Concavity in a coupling for atoms coupled to cavities on a graph of six sites and 14 bonds

The bonds ⟨ij⟩ are 1–2, 1–3, 1–4, 1–5, 2–3, 2–4, 2–5, 2–6, 3–4, 3–5, 3–6, 4–5, 4–6, 5–6. N bosonic excitations hop by −Σ t(bᵢ†bⱼ + bⱼ†bᵢ). On sites 1 and 6 a two-level atom holds at most one, at energy δ, and elsewhere a cavity holds any number, at energy 0. Bound the lowest eigenvalue E(δ) over the whole range given, and at its midpoint the ground-state mean O of dH/dδ, which is the number of excited atoms.
  (a) N = 2; t = 1; −5 ≤ δ ≤ −1
  (b) N = 2; t = 1; −11 ≤ δ ≤ −5
  (c) N = 2; t = 2 on 2–3, 2–4, 2–5, 3–4, 3–5, 4–5 and 1 elsewhere; 1 ≤ δ ≤ 3
  (d) N = 2; t = 2 on 2–3, 2–4, 2–5, 3–4, 3–5, 4–5 and 3 elsewhere; −6 ≤ δ ≤ −2

Bounds are rounded outwards (lower ones down, upper ones up). Percentages come from the rounded numbers as printed.

(a) Use the symmetric wavefunction ψ of the N positions, labelled by the sites' occupations. A hop from a site with n bosons then carries a factor n. No off-diagonal element is positive, so by Perron–Frobenius some ground state is nonnegative and has every symmetry. Up to the site permutations (2 3 4 5), (1 6) and (2 3), the amplitudes (with their weights) are ψ₁ on 110000 (16), ψ₂ on 100001 (2), ψ₃ on 020000 (4), ψ₄ on 011000 (12). The weight w counts the configurations that share an amplitude, times N!/Π nᵢ!. H is symmetric for the squared norm Σ wψ², and ⟨H⟩ = Σ wψ(Hψ)/Σ wψ². On the amplitudes, H acts as
  (Hψ)₁ = (−3 + δ)ψ₁ − ψ₂ − ψ₃ − 3ψ₄
  (Hψ)₂ = −8ψ₁ + 2δψ₂
  (Hψ)₃ = −4ψ₁ − 6ψ₄
  (Hψ)₄ = −4ψ₁ − 2ψ₃ − 4ψ₄

For any positive ψ, the lowest level is a weighted average of the entry-by-entry ratios Hψ/ψ, as the overlap of ψ with that nonnegative ground state shows. So the least ratio is a lower bound (Barta). Barta's bound at the two ends:
  at δ = −5, ψ = (7, 19, 4, 4) gives Hψ = (−91, −246, −52, −52) and E ≥ −13
  at δ = −1, ψ = (16, 17, 18, 18) gives Hψ = (−153, −162, −172, −172) and E ≥ −153/16 ≥ −9.57
A minimum of linear functions is concave, so in between E lies above the chord through these bounds: E ≥ −8.7125 + 0.8575δ.

The trial state (5, 8, 4, 4) gives
  E ≤ [−3120 − 640 − 704 − 2112 + (400 + 256)δ]/(400 + 128 + 64 + 192) = (−6576 + 656δ)/784,
so −11.285 ≤ E(−3) ≤ −10.89. The midpoint's ground state is a trial state at both ends, so E(midpoint ± s) ≤ E(midpoint) ± sO. Thus (−9.57 + 10.89)/2 ≤ O ≤ (−10.89 + 13)/2, or 0.660 ≤ O ≤ 1.055. Numerically (uncertified) E(−3) ≈ −10.899 and O ≈ 0.833, so the range is 47% of |O|.

(b) Now
  (Hψ)₁ = (−3 + δ)ψ₁ − ψ₂ − ψ₃ − 3ψ₄
  (Hψ)₂ = −8ψ₁ + 2δψ₂
  (Hψ)₃ = −4ψ₁ − 6ψ₄
  (Hψ)₄ = −4ψ₁ − 2ψ₃ − 4ψ₄

Barta's bound at the two ends:
  at δ = −11, ψ = (4, 32, 1, 1) gives Hψ = (−92, −736, −22, −22) and E ≥ −23
  at δ = −5, ψ = (7, 19, 4, 4) gives Hψ = (−91, −246, −52, −52) and E ≥ −13
The chord gives E ≥ −4.674 + 1.666δ, with its left end kept and its slope rounded down.

The trial state (3, 15, 1, 1) gives
  E ≤ [−1344 − 720 − 72 − 216 + (144 + 900)δ]/(144 + 450 + 4 + 12) = (−2352 + 1044δ)/610,
so −18.002 ≤ E(−8) ≤ −17.54. The ends then give (−13 + 17.54)/3 ≤ O ≤ (−17.54 + 23)/3, or 1.513 ≤ O ≤ 1.820. Numerically E(−8) ≈ −17.549 and O ≈ 1.722, so the range is 18% of |O|.

(c) Now
  (Hψ)₁ = (−6 + δ)ψ₁ − ψ₂ − ψ₃ − 3ψ₄
  (Hψ)₂ = −8ψ₁ + 2δψ₂
  (Hψ)₃ = −4ψ₁ − 12ψ₄
  (Hψ)₄ = −4ψ₁ − 4ψ₃ − 8ψ₄

Barta's bound at the two ends:
  at δ = 1, ψ = (21, 11, 44, 44) gives Hψ = (−292, −146, −612, −612) and E ≥ −153/11 ≥ −13.91
  at δ = 3, ψ = (17, 7, 43, 43) gives Hψ = (−230, −94, −584, −584) and E ≥ −584/43 ≥ −13.59
The chord gives E ≥ −14.07 + 0.16δ.

The trial state (6, 3, 14, 14) gives
  E ≤ [−9120 − 288 − 10752 − 32256 + (576 + 36)δ]/(576 + 18 + 784 + 2352) = (−52416 + 612δ)/3730,
so −13.750 ≤ E(2) ≤ −13.72. The ends then give (−13.59 + 13.72) ≤ O ≤ (−13.72 + 13.91), or 0.130 ≤ O ≤ 0.190. Numerically E(2) ≈ −13.725 and O ≈ 0.164, so the range is 37% of |O|.

(d) Now
  (Hψ)₁ = (−6 + δ)ψ₁ − 3ψ₂ − 3ψ₃ − 9ψ₄
  (Hψ)₂ = −24ψ₁ + 2δψ₂
  (Hψ)₃ = −12ψ₁ − 12ψ₄
  (Hψ)₄ = −12ψ₁ − 4ψ₃ − 8ψ₄

Barta's bound at the two ends:
  at δ = −6, ψ = (11, 18, 9, 9) gives Hψ = (−294, −480, −240, −240) and E ≥ −294/11 ≥ −26.73
  at δ = −2, ψ = (48, 58, 49, 49) gives Hψ = (−1146, −1384, −1164, −1164) and E ≥ −191/8 ≥ −23.88
The chord gives E ≥ −22.455 + 0.7125δ.

The trial state (10, 14, 9, 9) gives
  E ≤ [−33600 − 6720 − 8208 − 24624 + (1600 + 784)δ]/(1600 + 392 + 324 + 972) = (−73152 + 2384δ)/3288,
so −25.305 ≤ E(−4) ≤ −25.14. The ends then give (−23.88 + 25.14)/2 ≤ O ≤ (−25.14 + 26.73)/2, or 0.630 ≤ O ≤ 0.795. Numerically E(−4) ≈ −25.149 and O ≈ 0.717, so the range is 23% of |O|.